Is there a gap in a weighted Motzkin chain?

Each site of an infinite chain has the states |0⟩, |u⟩, |d⟩, and H = Σhᵢ, where hᵢ acts on 2 consecutive sites as P₁ + P₂ + P₃ + P₄, with orthogonal projectors on
P₁: |0u⟩ − |u0⟩
P₂: 2|d0⟩ − 3|0d⟩
P₃: |00⟩ − 4|ud⟩
P₄: |du⟩
Bound Δ, the infimum of the positive spectrum over all finite defects and domain walls between zero-energy states.

Lower bounds on the levels εₘ are rounded down.

The moves conserve the count N(u) − N(d). Up to period 3, the repeating patterns on which no term acts are u and d.

On 3 sites, h₁+h₂ splits the strings on which it acts into connected classes:
000 0ud u0d ud0: [[52,−104,0,−104], [−104,637,−221,0], [0,−221,527,−204], [−104,0,−204,552]]/442, characteristic polynomial 7514x⁴ − 30056x³ + 36745x² − 13378x + 16, eigenvalues 0.00120, 0.665, 1.33, 2.00
00u 0u0 u00 uud udu: [[19,−17,0,0,−8], [−17,34,−17,0,0], [0,−17,19,−8,0], [0,0,−8,32,0], [−8,0,0,0,66]]/34, characteristic polynomial (x − 1)(1156x⁴ − 4624x³ + 5491x² − 1734x + 16), eigenvalues 0.00951, 0.481, 1, 1.52, …
00d 0d0 udd d00 dud: [[166,−102,−52,0,0], [−102,221,0,−102,0], [−52,0,208,0,0], [0,−102,0,81,−52], [0,0,0,−52,429]]/221, eigenvalues 0.0178, 0.502, 1, 1.50, …
0uu u0u uu0: [[1,−1,0], [−1,2,−1], [0,−1,1]]/2, eigenvalues 0, 1/2, 3/2
0du d0u du0: [[44,−12,0], [−12,21,−13], [0,−13,39]]/26, characteristic polynomial (x − 2)(26x² − 52x + 17), eigenvalues (26 − 3√26)/26, (26 + 3√26)/26, 2
0dd d0d dd0: [[9,−6,0], [−6,13,−6], [0,−6,4]]/13, eigenvalues 0, 7/13, 19/13
duu (and 1 more with this spectrum): 1

Lower bounds. Let εₘ be the least nonzero level of m consecutive terms with open ends. Terms more than 1 apart commute, so their products are ≥ 0, and ‖h‖ ≤ 1. Squaring the block and adding its translates, as Knabe did, then gives Δ ≥ (mεₘ − 1)/(m − 1), which no length below makes positive. A semidefinite program also looks for a γ for which H² − γH splits into positive m-term pieces and positive distant products, so Δ ≥ γ.
m | largest matrix | εₘ ≥ | in the class of | unknowns in the program | γ | seconds
2 | 5 | 0.00119 | 000 | 4 | fails (≈ −0.97) | 0.03
3 | 12 | 0.00494 | 0000 | 54 | fails (≈ −0.055) | 0.05
4 | 30 | 0.00868 | 00uuu | 371 | none | 0.1
5 | 76 | 0.00770 | 00uuuu | – | not run | 0.06
6 | 196 | 0.00685 | 00uuuuu | – | not run | 0.2

Upper bounds. H maps a finite defect in such patterns only to other shapes and positions of it, and any positive level among these is at least Δ (z is the Bloch phase per step, tried at ±1). A search of hundreds of defects for low levels gave these examples:
- …ddd uuu… cannot move. On it H = 1.
- …ddd 0 ddd… only hops, in steps of 1. On it 13H = 13 − 6z − 6z⁻¹. At z = 1 this is 1/13.
- …uuu 0 uuu… only hops, in steps of 1. On it 2H = 2 − z − z⁻¹. Its rank is 0 at z = 1 but 1 at z = −1. So a band rises continuously from zero, as about 0.50 times the squared change in wave number.

Hence Δ = 0, and no block of any length could give a positive bound.